Ground state of a quantum graph with two independent loops and five Dirichlet ends

The wires are AC, DG, FH, GI, BO, CO, EO, GO, HO of length 1; AB, AD, BF, CE, DF, EH of length 2. On each, the Hamiltonian is −d²/dx². At an end marked O, ψ = 0. At the vertices A to I, ψ is continuous and its outgoing slopes add up to zero. Bound the lowest level λ₁.

Bounds are rounded outwards (lower ones down, upper ones up), and the tabulated energies are rounded up. Gaps come from the printed bounds.

The total length is 21, and cutting GI would isolate a part from O, so rearrangement onto an interval with one free end gives λ₁ ≥ π²/1764 ≥ 0.00559.

The torsion function w solves −w″ = 1. Its vertex values, named after the vertices, obey Σ(own − neighbour's)/ℓ = Σℓ/2, summed over a vertex's wires, of lengths ℓ:

4A − B − 2C − D = 5
−A + 4B − F = 5
−2A + 5C − E = 4
−A + 4D − F − 2G = 5
−C + 4E − H = 5
−B − D + 4F − 2H = 5
−2D + 6G − 2I = 3
−E − 2F + 5H = 4
−2G + 2I = 1

So (A, B, C, D, E, F, G, H, I) = (1179, 852, 769, 1276, 647, 1179, 848, 769, 953)/210.

wire | ℓ | w, with x from the first end | maximum | ∫w | ∫w²
AB | 2 | 393/70 + 31x/140 − x²/2 | 5.639 at x = 31/140 | 10.338 | 53.89
AC | 1 | 393/70 − 61x/42 − x²/2 | 5.614 at A | 4.721 | 22.61
AD | 2 | 393/70 + 517x/420 − x²/2 | 6.372 at x = 517/420 | 173/14 | 76.43
BF | 2 | 142/35 + 249x/140 − x²/2 | 5.639 at x = 249/140 | 10.338 | 53.89
CE | 2 | 769/210 + 149x/210 − x²/2 | 3.914 at x = 149/210 | 7.410 | 27.55
DF | 2 | 638/105 + 323x/420 − x²/2 | 6.372 at x = 323/420 | 173/14 | 76.43
DG | 1 | 638/105 − 323x/210 − x²/2 | 6.076 at D | 5.140 | 26.77
EH | 2 | 647/210 + 271x/210 − x²/2 | 3.914 at x = 271/210 | 7.410 | 27.55
FH | 1 | 393/70 − 61x/42 − x²/2 | 5.614 at F | 4.721 | 22.61
GI | 1 | 424/105 + x − x²/2 | 4.538 at I | 153/35 | 19.13
BO | 1 | 142/35 − 249x/70 − x²/2 | 142/35 at B | 2.112 | 5.83
CO | 1 | 769/210 − 332x/105 − x²/2 | 3.662 at C | 67/35 | 4.78
EO | 1 | 647/210 − 271x/105 − x²/2 | 3.081 at E | 1.624 | 3.43
GO | 1 | 424/105 − 743x/210 − x²/2 | 4.038 at G | 2.102 | 5.78
HO | 1 | 769/210 − 332x/105 − x²/2 | 3.662 at H | 67/35 | 4.78

For a positive function, the least value of −w″/w is a lower bound (Barta), so λ₁ ≥ 1/max w ≥ 0.1569. As a trial state, w gives λ₁ ≤ ∫w/∫w² ≈ 88.83/431.5, at most 0.2059.

Grounding one more vertex (ψ = 0 there) gives a lowest level of at most λ₂. The new torsion function peaks at 4.527 for A, 5.091 for B, 5.531 for C, 3.610 for D, 5.895 for E, 4.527 for F, 4.764 for G, 5.531 for H and 5.539 for I. With D grounded it has A = 309/94, B = 136/47, C = 247/94, E = 241/94, F = 309/94, G = 1, H = 247/94, I = 3/2 and peaks on AB and on BF, so Barta gives λ₂ ≥ 0.277.

With more digits, the energy of w is 88.831/431.47 ≈ 0.2059, and its variance is 21/431.47 − 0.2059² ≈ 0.00628. Temple's bound is 0.2059 − 0.00628/(0.277 − 0.2059), so λ₁ ≥ 0.1175, no better than Barta's 0.1569. Each further step solves −v″ = w and replaces w by v. The table gives its energy and variance, and Temple's bound both with λ₂ ≥ 0.277 and with λ₂ ≥ 0.556, which an exact count of levels proves.

step | upper | variance | lower, with 0.277 | with 0.556 | smaller gap/upper | time so far
1 | 0.2059 | 0.00628 | 0.1175 | 0.1879 | 8.7% | <1 ms
2 | 0.20187 | 0.000167 | 0.19964 | 0.20139 | 0.24% | 3 ms
3 | 0.2015274 | 1.65×10⁻⁵ | 0.201308 | 0.201480 | 0.024% | 6 ms
4 | 0.2014907 | 1.881×10⁻⁶ | 0.2014657 | 0.2014853 | 0.0027% | 8 ms